The anatomy of a DQG certificate for the propadienylidene radical anion (H₂CCC⁻) with C1–C2 at 2 Å, (11e, 11o)

The model geometry is planar C2v, with these bond lengths in Å: C1–C2 1.37; C2–C3 1.28; C1–H1, C1–H2 1.10. Angles: C1–C2–C3 180°, H1–C1–C2 122°. From there C1–C2 is set to 2 Å, the pieces moving rigidly. H is the Coulomb Hamiltonian of 11 electrons in the 11 natural orbitals of a ²B₁ CASSCF/cc-pVDZ solution, with 5 inner orbitals (5 a₁) kept full. This finite model is defined by its integrals in double precision, and its lower bounds say nothing about the continuum.

Orbitals (C2v labels; main atomic weights):
1 (a₁): σ(C–H); C1 2s 45%, H 1s 43%
2 (b₂): σ(C–H); C1 2p 53%, H 1s 46%
3 (b₂): in-plane π(C2–C3); C2 2p 57%, C3 2p 42%
4 (b₁): π(C2–C3); C2 2p 56%, C3 2p 39%
5 (a₁): σ(C1–C2); C1 2p 39%, C2 2p 30%, C2 2s 16%
6 (b₁): C1 2pπ
7 (a₁): σ*(C1–C2); C2 2p 28%, C1 2p 28%, C2 2s 21%
8 (b₂): in-plane π*(C2–C3); C3 2p 57%, C2 2p 42%
9 (b₁): π*(C2–C3); C3 2p 55%, C2 2p 43%
10 (a₁): σ*(C–H); H 1s 52%, C1 2s 24%
11 (b₂): σ*(C–H); H 1s 52%, C1 2p 43%

The determinant Φ with occupations |22222100000⟩ and unpaired spins up lies at −114.5016 hartree. E is H's lowest doublet eigenvalue, in millihartree (mEh) from there, and −E will be called the correlation energy. Which spin and symmetry blocks of the D, Q and G conditions carry the lower bound, and which squares hold its slack?

Energy bounds are rounded outwards (lower ones down, upper ones up). The gaps and percentages that follow come from the printed numbers, except the channels' shares in Φ and Ψ, which are rounded to add up to 100%.

⟨H⟩ is linear in the one- and two-electron density matrices (the moments), so its minimum under conditions that every state obeys is a lower bound, here certified in interval arithmetic. The minimizing moments are called the optimum. With annihilators a, occupations n = a†a and their total N, ⟨B†B⟩ ≥ 0 for any linear combination B of monomials aa (D), a†a† (Q) or a†a (G). The moments are averaged over the doublet (Φ's and Ψ's below, too), and obey the sum rules ⟨S²⟩ = 3/4 and ⟨X(N − 11)⟩ = 0 for X = 1 or a†a. So the 11 electrons form 35/2 singlet and 75/2 triplet pairs, as do the 11 holes. The singlet operators are P(p,q) = (a_p↑a_q↓ + a_q↑a_p↓)/√2, P(p,p) = a_p↑a_p↓ and C(p,q) = (a†_p↑a_q↑ + a†_p↓a_q↓)/√2, and the triplets are represented by R(p,q) = a_p↑a_q↑ and M(p,q) = a†_p↑a_q↓. Each condition thus splits into a singlet and a triplet channel, which are matrices with a row for each operator.

Full CI (26,144 ²B₁ functions) gives a state Ψ with the leading weights |22222100000⟩ 0.860, |22220120000⟩ 0.027, |22112101100⟩ 0.019, |22022102000⟩ 0.017, |22202100200⟩ 0.014, |22221110000⟩ 0.0094 and occupations 1.979, 1.974, 1.931, 1.929, 1.911, 1.003, 0.092, 0.068, 0.068, 0.023, 0.022. Ψ proves E ≤ −158.9 and is numerically exact, so a lower bound's gap to that is its own slack. DQG gives E ≥ −199.4 in 1.1 s, a gap of 40.5 mEh, or 25% of the correlation energy.

The multipliers found write H − L = Σ w B†B, with L the bound and w ≥ 0 in mEh, up to the sum rules and the spin average. So in Φ the squares add up to −L = 199.4 mEh. These are the largest, with the leading terms of each normalized B (all such details are uncertified).
block | terms of B that annihilate Φ | its other terms | w | ⟨B†B⟩ in Φ | product
G singlet A₁ | 0.56 C(3,8) + 0.53 C(4,9) + 0.32 C(2,11) + … | 0.17 C(9,4) + 0.17 C(8,3) + 0.11 C(5,5) − 0.11 C(7,5) − 0.08 C(3,3) + … | 748 | 0.072 | 53.9
G singlet A₁ | 0.58 C(2,11) − 0.44 C(1,10) − 0.27 C(3,8) + … | −0.23 C(5,5) + 0.13 C(2,2) + 0.12 C(1,1) − 0.09 C(8,3) + 0.09 C(11,2) + … | 912 | 0.035 | 31.9
G singlet A₁ | 0.37 C(5,7) − 0.33 C(8,8) − 0.33 C(9,9) + … | −0.31 C(3,3) + 0.30 C(1,1) − 0.29 C(4,4) + 0.26 C(2,2) + 0.16 C(6,6) + … | 1764 | 0.015 | 26.5
G triplet A₁ | 0.58 M(5,7) − 0.44 M(4,9) − 0.38 M(3,8) + … | −0.14 M(7,5) + 0.11 M(8,3) + 0.11 M(9,4) − 0.09 M(6,6) − 0.04 M(9,6) + … | 288 | 0.049 | 14.1
That is 63% of the sum.

In Ψ they add up to the gap, and the bound would be exact if every B annihilated Ψ. These are the largest there.
block | terms of B that annihilate Φ | its other terms | w | ⟨B†B⟩ in Ψ | product
G singlet B₁ | 0.66 C(1,6) + 0.45 C(6,10) + 0.39 C(6,7) + … | 0.13 C(7,6) + 0.12 C(6,5) + 0.11 C(6,1) + 0.11 C(10,6) + 0.03 C(9,5) + … | 250 | 0.013 | 3.25
G singlet A₁ | 0.37 C(5,7) − 0.33 C(8,8) − 0.33 C(9,9) + … | −0.31 C(3,3) + 0.30 C(1,1) − 0.29 C(4,4) + 0.26 C(2,2) + 0.16 C(6,6) + … | 1764 | 0.0015 | 2.65
G triplet A₁ | 0.76 M(1,10) − 0.54 M(2,11) + 0.24 M(1,7) + … | −0.12 M(6,6) + 0.07 M(11,2) − 0.06 M(10,1) + 0.04 M(10,5) − 0.03 M(7,5) + … | 695 | 0.0023 | 1.60
G singlet A₁ | 0.56 C(3,8) + 0.53 C(4,9) + 0.32 C(2,11) + … | 0.17 C(9,4) + 0.17 C(8,3) + 0.11 C(5,5) − 0.11 C(7,5) − 0.08 C(3,3) + … | 748 | 0.0021 | 1.57
That is 22% of the sum.

Each channel's share of those two sums, over all its squares before rounding, and the bound without it:
channel | rows | in Φ | in Ψ | E ≥ without it | factor on the gap
D singlet | 66 | 5% | 5% | −206.1 | ×1.17
D triplet | 55 | < 1% | 5% | −203.6 | ×1.10
Q singlet | 66 | 7% | 10% | −214.5 | ×1.37
Q triplet | 55 | < 1% | 5% | −200.7 | ×1.03
G singlet | 121 | 68% | 54% | −3405 | ×80.2
G triplet | 121 | 20% | 21% | −223.6 | ×1.60

Without the G singlet, the optimum violates G, for example on orbitals 1 [σ(C–H)], 5 [σ(C1–C2)], 6 [C1 2pπ], 7 [σ*(C1–C2)] and 9 [π*(C2–C3)]. Take B₁ = a†₇↑a₁↑, B₂ = a†₅↑a₁↑ and B₃ = a†₉↓a₆↓.
rounded mean of | Ψ | optimum
B₁†B₁ = n₁↑(1−n₇↑) = n₁↑ − n₁↑n₇↑ | 0.945 | 0.200
B₂†B₂ = n₁↑(1−n₅↑) = n₁↑ − n₁↑n₅↑ | 0.044 | 0.112
B₃†B₃ = n₆↓(1−n₉↓) = n₆↓ − n₆↓n₉↓ | 0.485 | 0.081
B₁†B₂ = −n₁↑a†₅↑a₇↑ | 0.000 | 0.186
B₁†B₃ = a†₁↑a₇↑a†₉↓a₆↓ = −a†₁↑a†₉↓a₇↑a₆↓ | 0.000 | −0.138
B₂†B₃ = a†₁↑a₅↑a†₉↓a₆↓ = a†₁↑a†₉↓a₆↓a₅↑ | 0.000 | 0.140
For B = B₁ − B₂ + B₃, the last column gives ⟨B†B⟩ = 0.200 + 0.112 + 0.081 − 2×0.186 − 2×0.138 − 2×0.140 = −0.535, against 1.474 in Ψ.

Without the G triplet, the optimum violates G, for example on orbitals 3 [in-plane π(C2–C3)], 5 [σ(C1–C2)], 7 [σ*(C1–C2)] and 8 [in-plane π*(C2–C3)]. Take B₁ = a†₈↑a₃↓, B₂ = a†₇↑a₅↓ and B₃ = a†₃↑a₈↓.
rounded mean of | Ψ | optimum
B₁†B₁ = n₃↓(1−n₈↑) = n₃↓ − n₃↓n₈↑ | 0.954 | 0.940
B₂†B₂ = n₅↓(1−n₇↑) = n₅↓ − n₅↓n₇↑ | 0.946 | 0.937
B₃†B₃ = (1−n₃↑)n₈↓ = n₈↓ − n₃↑n₈↓ | 0.022 | 0.031
B₁†B₂ = a†₃↓a₈↑a†₇↑a₅↓ = −a†₃↓a†₇↑a₈↑a₅↓ | −0.012 | −0.003
B₁†B₃ = a†₃↓a₈↑a†₃↑a₈↓ = −a†₃↑a†₃↓a₈↓a₈↑ | 0.136 | 0.181
B₂†B₃ = a†₅↓a₇↑a†₃↑a₈↓ = −a†₃↑a†₅↓a₈↓a₇↑ | −0.035 | −0.115
For B = B₁ − B₂ − 5B₃, the last column gives ⟨B†B⟩ = 0.940 + 0.937 + 25×0.031 + 2×0.003 − 10×0.181 − 10×0.115 = −0.302, against 0.764 in Ψ.

Without the Q singlet, the optimum violates Q, for example on orbital 6 [C1 2pπ]. For B = a†₆↑a†₆↓, B†B = (1−n₆↑)(1−n₆↓) = 1 − n₆↑ − n₆↓ + n₆↑n₆↓ has the mean 0.003 in Ψ, but −0.044 in that optimum.

Without the D singlet, the optimum violates D, for example on orbitals 6 [C1 2pπ] and 11 [σ*(C–H)]. Take B₁ = a₆↓a₆↑ and B₂ = a₁₁↓a₁₁↑.
rounded mean of | Ψ | optimum
B₁†B₁ = n₆↑n₆↓ | 0.005 | 0.029
B₂†B₂ = n₁₁↑n₁₁↓ | 0.005 | 0.006
B₁†B₂ = a†₆↑a†₆↓a₁₁↓a₁₁↑ | 0.000 | −0.042
In the last column the cross term's size exceeds the Cauchy–Schwarz limit √(0.029×0.006) = 0.013. For B = B₁ + B₂, ⟨B†B⟩ = 0.029 + 0.006 − 2×0.042 = −0.049, against 0.010 in Ψ.

Without the D triplet, the optimum violates D, for example on orbitals 3 [in-plane π(C2–C3)] and 8 [in-plane π*(C2–C3)]. For B = a₈↑a₃↑, B†B = n₃↑n₈↑ has the mean 0.003 in Ψ, but −0.008 in that optimum.

Dropping a single symmetry block of G gives these lower bounds, and factors on the gap.
symmetry | rows | singlet | triplet
A₁ | 41 | −3369 (×79.3) | −222.9 (×1.58)
A₂ | 24 | −203.3 (×1.10) | −199.5 (×1.00)
B₁ | 24 | −209.1 (×1.24) | −199.5 (×1.00)
B₂ | 32 | −215.2 (×1.39) | −201.7 (×1.06)